The saturation field of the spin-1 Ising–Heisenberg two-leg ladder with single-ion anisotropy and biquadratic exchange

Each cell n ∈ ℤ has spins aₙ and bₙ of length 1 (ħ = 1), and

H = H₀ − h Sᶻ_total, with H₀ = Σₙ [aᶻₙaᶻₙ₊₁ + bᶻₙbᶻₙ₊₁ − 2 aₙ·bₙ − (aᶻₙ)² − (bᶻₙ)² + (aₙ·aₙ₊₁)² + (bₙ·bₙ₊₁)²].

Bracket h_sat, the least h at which the polarized state is a ground state.

Bounds and percentage ranges are rounded outwards (lower ends down, upper ends up). Excesses come from the printed numbers.

The polarized state has ⟨H₀⟩ = 4 × 1 − 2 × 1 − 2 × 1 = 0 per cell. A magnon (one spin lowered by a step) of momentum k costs an eigenvalue of h + T, where the Hermitian matrix T has

T_aa = 1, T_bb = 1, T_ab = −2.

At every k, det(h + T) = (h − 1)(h + 3). The largest root in h is the same at every k (a flat band). Below it a magnon lowers the energy, so h_sat ≥ h₁ = 1.

N magnons that change H₀ by E prove h_sat ≥ −E/N. A site named twice is lowered twice. On Bloch sums of the magnon pairs a₁a₁, a₁b₁, a₁a₂ and b₁b₁ with momentum π, H₀ changes by [[0, −2, 0, 0], [−2, 0, 0, −2], [0, 0, 4, 0], [0, −2, 0, 0]], with lowest level at most −2.8284, so h_sat ≥ 1.4142, above h₁. Each row below limits the span from the first magnon to the last, in sites ordered a₁, b₁, a₂, …, which cramps the larger N.

N | greatest span | states | momentum | mean span | h_sat ≥ | above h₁?
2 | 48 | 98 | π | 0.5 | 1.41421 | yes
3 | 24 | 648 | π | 1.5 | 1.36423 | yes
4 | 12 | 860 | 0 | 2.6 | 1.38585 | yes
5 | 8 | 756 | 0 | 5.2 | 1.29123 | yes
6 | 6 | 432 | π | 4.8 | 1.20763 | yes

The two magnons favour a₁b₁ (50%), a₁a₁ (25%) and b₁b₁ (25%).

From above, H is the sum of the translates of

K = aᶻ₁aᶻ₂ + bᶻ₁bᶻ₂ − a₁·b₁ − a₂·b₂ − (1/2) [(aᶻ₁)² + (aᶻ₂)² + (bᶻ₁)² + (bᶻ₂)²] + (a₁·a₂)² + (b₁·b₂)² − h[(1/2) (aᶻ₁ + aᶻ₂ + bᶻ₁ + bᶻ₂)],

whose polarized state lies below all its states with 1, 2, 3 and 4 magnons beyond h ≈ 1.000, 1.414, 1.417 and 1.507 respectively (no larger number needs more than the highest of these), so h_sat ≤ 1.507. Longer runs of sites, and added terms that cancel between translates, give these upper bounds:

best cluster tried of each length | equal shares | best terms added | excess over 1.41421 | time
a₁…b₂ | 1.507 | 1.507 | 6.6% | 0.1 s
a₁…a₃ | 1.677 | 1.41428 | 0.0049% | 0.3 s
b₁…a₄ | 1.665 | 1.41422 | 0.00071% | 1 s

So 1.41421 ≤ h_sat ≤ 1.41422, which exceeds h₁ by 41.4 to 41.5%. The lower bound comes from the row with N = 2 and greatest span 48, and the upper from the row b₁…a₄, by separate certificates that are not printed.

With coupling g on (aₙ·aₙ₊₁)² + (bₙ·bₙ₊₁)², and 2, 3 and 4 magnons kept within spans of only 32, 16 and 10 sites, which can understate or hide their binding:

g | h₁ | reached at | from 2 to 4 magnons | best upper bound on b₁…a₄
0.25 | 1 | every k | 1.7788 (N = 4) | 1.7800
0.5 | 1 | every k | 1.6080 (N = 4) | 1.6144
1.5 | 1 | every k | 1.4142 (N = 2) | 1.4143
2 | 1 | every k | 1.4142 (N = 2) | 1.4143
3 | 1 | every k | 1.4142 (N = 2) | 1.4143